A particle in a wavy disc with the harmonics 2, 3 and 4

A hard wall follows (0.6ρ cos t, ρ sin t), with ρ = 1 + 0.1 cos 2t + 0.1 cos 3t − 0.05 cos 4t. Bound the lowest eigenvalue λ of the continuum −∇² inside.

Bounds, including those on the sums u and v, are rounded outwards (lower ones down, upper ones up). Percentages come from the printed bounds.

The area is 0.60675π, so Faber–Krahn gives λ ≥ 9.531. In polar coordinates, these two sums solve −∇²ψ = k²ψ exactly, for k = 3.16 and 3.29:

u = J₀(3.16r) + 0.14 J₁(3.16r) cos θ − 0.6 J₂(3.16r) cos 2θ + 0.47 J₃(3.16r) cos 3θ − 0.74 J₄(3.16r) cos 4θ
v = J₀(3.29r) + 0.16 J₁(3.29r) cos θ − 0.45 J₂(3.29r) cos 2θ + 0.37 J₃(3.29r) cos 3θ − 0.86 J₄(3.29r) cos 4θ

Along the part of the wall that symmetry doesn't repeat, with each term rounded to three decimals and left out if that gives zero:

t | r, θ | u on the wall | v on the wall
0° | 0.690, 0.0° | 0.121 + 0.078 − 0.235 + 0.075 − 0.034 = 0.005 | 0.072 + 0.087 − 0.184 + 0.065 − 0.046 = −0.006
15° | 0.719, 24.1° | 0.071 + 0.070 − 0.164 + 0.025 + 0.004 = 0.006 | 0.021 + 0.077 − 0.128 + 0.022 + 0.006 = −0.002
30° | 0.775, 43.9° | −0.023 + 0.051 − 0.010 − 0.065 + 0.051 = 0.004 | −0.073 + 0.056 − 0.008 − 0.056 + 0.068 = −0.013
45° | 0.808, 59.0° | −0.074 + 0.035 + 0.128 − 0.106 + 0.033 = 0.016 | −0.123 + 0.037 + 0.099 − 0.091 + 0.043 = −0.035
60° | 0.802, 70.9° | −0.065 + 0.022 + 0.212 − 0.088 − 0.013 = 0.068 | −0.115 + 0.024 + 0.164 − 0.076 − 0.018 = −0.021
75° | 0.800, 80.9° | −0.062 + 0.011 + 0.256 − 0.048 − 0.046 = 0.111 | −0.112 + 0.012 + 0.198 − 0.041 − 0.060 = −0.003
90° | 0.850, 90.0° | −0.136 + 0.281 − 0.069 = 0.076 | −0.184 + 0.215 − 0.091 = −0.060
105° | 0.938, 99.1° | −0.248 − 0.008 + 0.277 + 0.066 − 0.076 = 0.011 | −0.288 − 0.008 + 0.208 + 0.055 − 0.099 = −0.132
120° | 0.985, 109.1° | −0.296 − 0.014 + 0.229 + 0.130 − 0.026 = 0.023 | −0.331 − 0.013 + 0.170 + 0.109 − 0.033 = −0.098
135° | 0.924, 121.0° | −0.232 − 0.027 + 0.137 + 0.138 + 0.050 = 0.066 | −0.273 − 0.027 + 0.103 + 0.117 + 0.066 = −0.014
150° | 0.775, 136.1° | −0.023 − 0.051 − 0.010 + 0.065 + 0.051 = 0.032 | −0.073 − 0.056 − 0.008 + 0.056 + 0.068 = −0.013
165° | 0.629, 155.9° | 0.231 − 0.074 − 0.140 − 0.018 + 0.003 = 0.002 | 0.184 − 0.083 − 0.111 − 0.016 + 0.004 = −0.022
180° | 0.570, 180.0° | 0.339 − 0.081 − 0.184 − 0.047 − 0.017 = 0.010 | 0.296 − 0.093 − 0.146 − 0.041 − 0.023 = −0.007

A fine grid with a bound on the second derivative proves u ≥ 0.0014 and v ≤ −0.0019 on the whole wall. As v(0) = 1, a nodal domain of v lies inside, so λ ≤ 3.29² = 10.8241. If u were negative somewhere inside, that nodal domain would have the level 3.16², and so by Faber–Krahn an area of at least 0.5791π. For r ≤ 0.2, |Jₘ(x)| ≤ (x/2)ᵐ/m! gives u ≥ J₀(0.632) − 0.077 > 0. The remaining area 0.56675π is too small. So u is positive, and by Barta λ ≥ 3.16² = 9.9856. Linear programs for the coefficients, which must leave a margin for the gaps in the grid, give:

highest order | lower | upper | gap/upper | time
0 | 5.9 | 17.9 | 67% | 0.2 s
1 | 6.7 | 14.5 | 54% | 0.5 s
2 | 8.5 | 11.9 | 29% | 0.3 s
4 | 10.03 | 10.77 | 6.9% | 0.5 s
7 | 10.28 | 10.59 | 2.9% | 0.7 s
11 | 10.37 | 10.51 | 1.3% | 1.1 s
17 | 10.414 | 10.463 | 0.47% | 1.8 s

The best lower bound, 10.414, beats Faber–Krahn by 9.3%.